30 + 3 unequal charges on the sphere S³ with the Coulomb repulsion 1/r

33 classical particles lie on the unit sphere in ℝ⁴: 30 of kind A with charge q = 1 and 3 of kind B with charge q = 10. A pair at chord distance r has the energy qq′ times 1/r. Enclose the lowest total energy E₀.

Bounds are rounded outwards (lower ones down, upper ones up). Unless stated otherwise, gaps come from the printed bounds.

With t = x·y = 1 − r²/2, two unit charges have f(t) = 1/(2 − 2t)^(1/2). The zonal polynomials of S³ are P₁ = t, P₂ = (4t² − 1)/3, P₃ = 2t³ − t, P₄ = (16t⁴ − 12t² + 1)/5, … By the addition theorem, Σ_ij z_i z_j P_k(t_ij) ≥ 0 for any weights z.

First take z = q. Then any h = Σ c_k P_k ≤ f with c₁, c₂, … ≥ 0 gives E₀ ≥ [3600c₀ − 330h(1)]/2, as Σq = 60 and Σq² = 330. That is the Delsarte–Yudin problem for M = 120/11 ≈ 10.909 equal particles. If their low multipoles vanished, a particle's partners would have Σ t^j = M⟨t^j⟩ − 1, with the uniform average ⟨t^j⟩, that is −1, 1.7273, −1, 0.3636, … The best h of degree m touches f at the nodes t of their Gauss or Radau rule, with weights w, and proves 165 Σ w f. The table uses the unrounded t and w.
m | t (w) | f(t) | lower bound
1 | −0.101 (9.91) | 0.6739 | 1101.8
2 | −1 (1.67), 0.082 (8.24) | 0.5000, 0.7379 | 1140.7
3 | −0.687 (3.2), 0.179 (6.7) | 0.5444, 0.7805 | 1151.2

A single h touches f at the same t for all pairs, whatever their charges. Instead give pairs of the kinds a and b their own h_ab = c_ab + Σ G_k[a, b] P_k ≤ f. If the matrices G_k are positive semidefinite, each multipole term T_k = ½ Σ_ij q_i q_j G_k[a_i, a_j] P_k(t_ij) is nonnegative, and E is a constant plus Σ_pairs qq′(f − h_ab) + Σ T_k. A certificate of degree 4, checked in interval arithmetic, is
h_AA = 0.80306 + 0.5402 P₁ + 0.3774 P₂ + 0.2385 P₃ + 0.0982 P₄
h_AB = 0.77104 + 0.4179 P₁ + 0.193 P₂ + 0.0517 P₃ − 0.006 P₄
h_BB = 0.73542 + 0.3233 P₁ + 0.0987 P₂ + 0.0113 P₃ + 0.0004 P₄
The G_k pass an exact positivity test, with determinants 6.3×10⁻⁶, 3.8×10⁻⁷, 2.2×10⁻⁵, 3.3×10⁻⁶. The constant is qq′c_ab for each pair, less ½q² Σ_k G_k[a, a] for each particle:
E₀ ≥ 435 × 0.80306 + 900 × 0.77104 + 300 × 0.73542 − 15 × 1.2543 − 150 × 0.4337 = 1180.0236.

Semidefinite programs give the best certificates. The middle columns are the dual optimum's nearest shell with at least 0.05 partners, as t (partners), and are uncertified.
degree | A around A | A around B | B around B | lower bound | seconds
1 | 0.053 (29) | −0.108 (30) | −0.296 (2) | 1107.2 | 0.07
2 | 0.318 (23.41) | 0.058 (25.03) | −0.283 (2) | 1151.4 | 0.1
4 | 0.607 (12.26) | 0.168 (21.15) | −0.281 (1.81) | 1180.09 | 0.2
5 | 0.664 (9.54) | 0.229 (17.5) | −0.256 (1.84) | 1185.08 | 0.2
7 | 0.698 (7.63) | 0.263 (15.59) | −0.256 (1.88) | 1187.095 | 0.3
12 | 0.698 (7.39) | 0.265 (16.44) | −0.246 (1.49) | 1187.137 | 0.6
20 | 0.698 (7.39) | 0.265 (16.44) | −0.246 (1.49) | 1187.137 | 1.0

The best of 800 numerical descents has its nearest pairs in these ranges (up to four in a row).
pairs | t (partners) | energy of all such pairs
A around A | 0.78 to −0.76 (27.67), −0.82 to −0.86 (0.8), −0.94 to −0.96 (0.53) | 365.569
A around B | 0.33 to 0.19 (14.67), −0.25 to −0.47 (10.67), −0.76 to −0.9 (4.67) | 632.416
B around B | −0.23 to −0.27 (2) | 189.756
So 1187.137 ≤ E₀ ≤ 1187.741. Relative to the correlation energy (the 200.1 saved over random positions), the gap is 18% with a single h of degree 3, and with matrices 40% at degree 1, 18% at 2, 3.8% at 4, 1.3% at 5, 0.32% at 7, 0.30% at 12 and 0.30% at 20.

From unrounded values, the last gap comes from f − h on AA pairs (36%), T₆ (15%), T₇ (14%), f − h on AB pairs (11%) and other terms, each no larger (24% in all). In the degree-20 certificate, the top eigenvectors of G₁, G₂, …, times the charges, weight a B 7.43, 4.61, 1.66, −0.67, −1.8, −1.4, 0.56 times as much as an A, against the charge ratio 10.